Bosons with three-body repulsion on the triangular lattice at filling 1/2

Each site of the infinite triangular lattice holds any number of bosons, n = b†b. A site has 6 neighbours.
H = −Σ_⟨ij⟩ K_ij + Σ u_i, with K_ij = b_i†b_j + h.c. and u = 20n(n − 1)(n − 2).
Bound e, the lowest energy per site at mean density ⟨n⟩ = 1/2.

Bounds and percentage ranges are rounded outwards (lower ends down, upper ends up). Gaps and other percentages come from the printed numbers.

Anderson's bound writes H as a sum of overlapping cluster Hamiltonians h, each at least its lowest level. A chemical potential handles the density: replacing u by v = u + 6n shifts e by 3. Each h conserves N = Σ n, so small N can be diagonalized (levels at or near the minimum are rounded down, to certified floors). For the tail of large N, h is bounded by a sum of one-site floors, since ±K_ij ≤ n_i + n_j.
A bond has h = −K₁₂ + (1/6)(v₁ + v₂). On |1, 1⟩, |2, 0⟩ (symmetrized) it is [2, −2; −2, 2]. For N = 0…2 the lowest levels are 0, −0.0001, −0.0001. For whole n the floor is (10/3)n³ − 10n² + (20/3)n ≥ 0 on each end, so h ≥ 0 for all N. So e ≥ −3 + 3 × (−0.0001) ≥ −3.001.

For the star of bonds around a site, let h be 0.51u + 2.66n at the centre, plus the mean of 0.49u + 2.55n − 3K over its 6 neighbours. For N = 0…6 the lowest levels are 0, −0.115, −0.231, −0.2965, −0.2959, −0.224, −0.076, and none is below 0.153 from there to N = 14. For whole n the floor is 10.2n³ − 30.6n² + 20.06n ≥ 9n − 18.68 on the centre and (49/30)n³ − 4.9n² + (383/120)n ≥ 9n − 18.15 on each of 6 tips, so h ≥ 9N − 127.58, which is at least 7.42 from N = 15 on. The stars add up to H with u replaced by u + 5.21n, so e ≥ −2.605 − 0.2965 ≥ −2.902.

Trial states bound e from above. The best Gutzwiller product of one-site states that was found has probabilities P(0), P(1), … ≈ 0.576, 0.348, 0.076, <0.001, … with |⟨b⟩| = 0.68. From its unrounded amplitudes, on-site energy 0.0244 and hopping −2.8078 give e ≤ −2.783. Products of clusters of 2 sites, holding 1/6 of the bonds, give −2.786. Those of 3 sites, holding 1/3 of the bonds, give −2.790. Those of 4 sites, holding 5/12 of the bonds, give −2.793.

In the table, a cluster's bonds first have equal weights within a class, each with its share of its ends. Then each u, n and bond gets its own weight. The chemical potential is optimized for every entry. Sectors up to the listed N are certified one by one, on symmetric states, which hold the lowest level by Perron–Frobenius. A double star is a bond and every bond that touches it. A star's rim is the bonds among its tips. 'With all neighbours' adds every adjacent site, and all bonds among them. An asterisk means that the tail's floor is reached, so a higher N could do better. Gaps from the reweighted bounds to −2.793 are relative to T = 2.82, the size of the hopping energy in the cluster product.
clusters | sites | N ≤ | states in the largest sector | e ≥ (equal) | e ≥ (reweighted) | gap | seconds
bonds | 2 | 24 | 13 | −3.001 | −3.001 | 7.4% | 0.07
triangles | 3 | 6 | 7 | −3.001 | −3.001 | 7.4% | 0.05
two triangles on one bond | 4 | 9 | 70 | −3.001 | −3.001 | 7.4% | 0.2
stars | 7 | 14 | 388 | −2.902 | −2.902 | 3.9% | 0.7
stars with their rims | 7 | 14 | 3513 | −2.905 | −2.905 | 4.0% | 1
double stars | 10 | 19 | 149543 | −3.001* | −3.001* | 7.4% | 180
bonds with all neighbours | 10 | 12 | 74690 | −3.001* | −3.001* | 7.4% | 35

For the stars, leaving the weights of n or of u unoptimized gives −2.902 or −2.902. With all weights free, also making equivalent sites agree on every P(n) up to n = 4 gives −2.901. At the reweighted optimum (−2.902) the 7-site cluster has N = 3 and 4 with weights 0.50 and 0.50, and P(n) ≈ 0.570, 0.360, 0.070, <0.001, … on a site of degree 6, against 0.576, 0.349, 0.075, <0.001, … in the cluster product. Thus −2.901 ≤ e ≤ −2.793, and the Gutzwiller bound is too high by 0.35% to 4.2% of T.

With the hopping scaled by s, using reweighted stars:
s | e ≥ | Gutzwiller e ≤ | its largest |⟨b⟩|
1/4 | −0.723 | −0.690 | 0.68
1/2 | −1.448 | −1.385 | 0.68
3/4 | −2.174 | −2.082 | 0.68
5/4 | −3.630 | −3.486 | 0.69
3/2 | −4.361 | −4.192 | 0.69
2 | −5.824 | −5.610 | 0.69
As e is concave in s, the true hopping energy at s = 1 is at least (−5.824 + 2.793)/1 = −3.031 and at most (−2.793 + 0.723)/0.75 = −2.76.